Three proposed lower bounds for three attracting masses, 7, 7 and 9

In the 3D continuum (ħ = 1), three particles with masses 7, 7 and 9 have
H = p₁²/14 + p₂²/14 + p₃²/18 − 2/r₁₂ − 5/r₁₃ − 2/r₂₃.
E is the bottom of the spectrum at zero total momentum, with no exchange symmetry imposed.
Test these claims.
(a) Replace each −g/r by its tangent in r², −3g/(2d) + gr²/(2d³), with g/d³ = 20mᵢmⱼ. All six modes then have frequency √460, so E ≥ 3√460 − 1.5·(3920^(1/3) + 31500^(1/3) + 5040^(1/3)).
(b) Give the pairs 14/23, 16/23 and 16/23 of their own relative kinetic energy, which divides their ground states by those numbers: E ≥ −7/(14/23) − (1575/32)/(16/23) − (63/8)/(16/23).
(c) Pair 13 has at least −1575/32, and particle 2, with reduced mass 112/23, is bound best when the pair is one point, so E ≥ −1575/32 − (112/23)·4²/2.

Final and intermediate bounds are rounded outwards (lower ones down, upper ones up) unless marked otherwise, with their coefficients rounded in the safe direction. Gaps come from the printed bounds.

1. A trial state. Any state's mean energy bounds E from above. Put r₁₂ = x + y, r₁₃ = x + z, r₂₃ = y + z, with volume r₁₂r₁₃r₂₃ dx dy dz. For the weight exp(−αx − βy − γz), let Π = αβγ. In units of 1/Π³, the overlap (the integral of 1) is 2(α + β + γ)(αβ + αγ + βγ) − 4Π, and the integral of 1/r₁₂ is 2α²β² + (α + β + γ)Π. By parts, ψ = e^(−F) has ⟨p²⟩ = ⟨∇²F⟩/2. Take ψ = exp(−3r₁₂/2 − 7r₁₃/2 − 3r₂₃/2).
ψ² has (α, β, γ) = (10, 6, 10), Π = 600 and overlap 2·26·220 − 4·600 = 9040. 1/r₁₂ gives 2·60² + 15600 = 22800, 1/r₁₃ gives 2·100² + 15600 = 35600 and 1/r₂₃ gives 2·60² + 15600 = 22800.
Then p₁² gives (3/2)·22800 + (7/2)·35600 = 158800, p₂² gives (3/2)·22800 + (3/2)·22800 = 68400 and p₃² gives (7/2)·35600 + (3/2)·22800 = 158800. The kinetic energy is (1/14)·158800 + (1/14)·68400 + (1/18)·158800 = 1578200/63 and the net attraction is 2·22800 + 5·35600 + 2·22800 = 269200.
Multiplying the exponents by λ gives ⟨H⟩ ≤ 2.7712λ² − 29.778λ. At λ ≈ 5.373, E ≤ −29.778²/(4·2.7712) ≤ −79.99.

2. A bound that holds. Each of these momenta is conjugate to its pair's separation, and is squared using p₁ + p₂ + p₃ = 0:
k₁₂ = p₁/4 − 3p₂/4, k₁₂² = p₁²/4 + 3p₂²/4 − 3p₃²/16
k₁₃ = 0.56p₁ − 0.44p₃, k₁₃² = 0.56p₁² − 0.2464p₂² + 0.44p₃²
k₂₃ = 3p₂/4 − p₃/4, k₂₃² = −3p₁²/16 + 3p₂²/4 + p₃²/4
The kinetic energy is at least 0.0686k₁₂² + 0.118k₁₃² + 0.0654k₂₃², term by term:
p₁²: (1/4)·0.0686 + 0.56·0.118 − (3/16)·0.0654 ≤ 1/14
p₂²: (3/4)·0.0686 − 0.2464·0.118 + (3/4)·0.0654 ≤ 1/14
p₃²: −(3/16)·0.0686 + 0.44·0.118 + (1/4)·0.0654 ≤ 1/18
As ak² − g/r ≥ −g²/(4a), E ≥ −(4/0.0686 + 25/0.118 + 4/0.0654)/4 ≥ −82.84.

3. The claims.
(a) comes to −32.40 (rounded down), and is false: the trial state lies at least 47.59 below it. −1/r is concave in r², so its tangents lie above it, and the number is an upper bound.
(b) comes to −93.58 (rounded down), and is sound. At zero total momentum the pairs' kinetic energies add up to the total with the weights (mᵢ + mⱼ)/23, which are 14/23, 16/23 and 16/23.
(c) comes to −88.18 (rounded down), and is sound. In Jacobi coordinates the kinetic energy has no cross term, and at fixed r₁₃ the outer part can be shared as 2 : 2 between two atoms.

Result: −82.84 ≤ E ≤ −79.99. Relative to the trial state's total binding, 79.99, the gaps are 3.6% (shared kinetic energy), 17.0% (claim (b)) and 10.2% (claim (c)).